Is there a gap in a chain of 3 species with biased exchange?

Each site of an infinite chain has the states |0⟩, |1⟩, |2⟩, and H = Σhᵢ, where hᵢ acts on 2 consecutive sites as 3P₁ + 2P₂ + 3P₃ + (1/2)P₄, with orthogonal projectors on
P₁: |01⟩ − 4|10⟩
P₂: 2|02⟩ − 3|20⟩
P₃: 3|12⟩ − |21⟩
P₄: the span of |11⟩, |22⟩
Bound Δ, the infimum of the positive spectrum over all finite defects and domain walls between zero-energy states.

All bounds are rounded outwards (lower ones down, upper ones up). The percentage width comes from the printed bounds, as does the percentage after “at least”, which is rounded down.

The moves conserve the counts N(1) and N(2). Up to period 3, the repeating pattern on which no term acts is 0.

Upper bounds. H maps a finite defect in such patterns only to other shapes and positions of it, and any positive level among these is at least Δ (z is the Bloch phase per step, tried at ±1). A search of hundreds of defects for low levels gave these examples:
- …000 1 000… only hops, in steps of 1. On it 17H = 51 − 12z − 12z⁻¹. At z = 1 this is 27/17.
- …000 2 000… only hops, in steps of 1. On it 13H = 26 − 12z − 12z⁻¹. At z = 1 this is 2/13.

On 3 sites, h₁+h₂ splits the strings on which it acts into connected classes:
001 010 100: [[3,−12,0], [−12,51,−12], [0,−12,48]]/17, eigenvalues 0, 39/17, 63/17
002 020 200: [[8,−12,0], [−12,26,−12], [0,−12,18]]/13, eigenvalues 0, 14/13, 38/13
011 101 110: [[23,−24,0], [−24,102,−24], [0,−24,113]]/34, characteristic polynomial 1156x³ − 8092x² + 15319x − 5493, eigenvalues 0.465, 2.59, 3.95
012 021 102 120 201 210: [[6357,−1989,−1560,0,0,0], [−1989,2023,0,0,−2040,0], [−1560,0,7600,−2040,0,0], [0,0,−2040,9027,0,−1989], [0,−2040,0,0,3450,−1560], [0,0,0,−1989,−1560,6903]]/2210, eigenvalues 0, 1.68, 2.23, 3.20, 3.76, …
022 202 220: [[29,−24,0], [−24,52,−24], [0,−24,49]]/26, characteristic polynomial 676x³ − 3380x² + 4325x − 1114, eigenvalues 0.343, 1.54, 3.12
111 (and 1 more with this spectrum): 1
112 121 211 (and 1 more with this spectrum): [[32,−9,0], [−9,30,−9], [0,−9,8]]/10, characteristic polynomial 50x³ − 350x² + 647x − 222, eigenvalues 0.442, 2.44, 4.12

A short certificate, checked exactly, is M = {h₁,h₂} + ΣᵢΣ_P aᵢ(P) g(P) Pᵢ ≥ 0, where h = Σg(P) P:
projector | g | a₁, a₂ | g − Σa
P₁ | 3 | 1.5, 1.36 | 0.14
P₂ | 2 | 1, 0.86 | 0.14
P₃ | 3 | 0.62, 2.24 | 0.14
P₄ | 1/2 | 0.07, 0.29 | 0.14
The anticommutators have total weight 1 at distance 1, as in H², and farther terms commute and have products ≥ 0. So the translates of M add up to at most H² − 0.14H, and Δ ≥ 0.14.

Lower bounds. Let εₘ be the least nonzero level of m consecutive terms with open ends. Terms more than 1 apart commute, so their products are ≥ 0, and ‖h‖ ≤ 3. Squaring the block and adding its translates, as Knabe did, then gives Δ ≥ (mεₘ − 3)/(m − 1), which no length below makes positive. More flexibly, a semidefinite program makes Σᵢⱼhᵢhⱼ/(m − |i − j|) − γΣhᵢ/m + Y⊗1 − 1⊗Y ≥ 0 on the block, where Y acts on the excited states of m − 1 terms, within each class of strings that they connect. Over all translates Y cancels and only distant products are missing, so H² ≥ γH and Δ ≥ γ.
m | largest matrix | εₘ ≥ | in the class of | unknowns in Y | γ | seconds
2 | 6 | 0.3434 | 022 | 5 | 0.1511 | 0.03
3 | 12 | 0.2744 | 0022 | 47 | 0.153846 | 0.07
4 | 30 | 0.2379 | 00022 | – | not run | 0.01
5 | 90 | 0.2162 | 000022 | – | not run | 0.03
6 | 210 | 0.2022 | 0000022 | – | not run | 0.1

What mattered at m = 3. Each version of that inequality is limited by a worst block state (uncertified), whose products at distance 0, 1, … add up to about the best γ, in units of its energy. With Y = 0 it has 17, 40, 43% of its energy on successive terms, whereas Y forces equal shares.
version | % of its energy in the leading parts of h | products by distance | γ
Y = 0 | P₄: 69, P₂: 31 | 0.958, −0.960, 0.001 | none
no products beyond distance 1 | P₂: 100 | 2.000, −1.846 | 0.153846
full | P₂: 100 | 2.000, −1.846, ≈0 | 0.153846

So 0.153846 ≤ Δ ≤ 2/13, a width of under 0.001% of the upper bound. The level ε₆ exceeds Δ by at least 31%.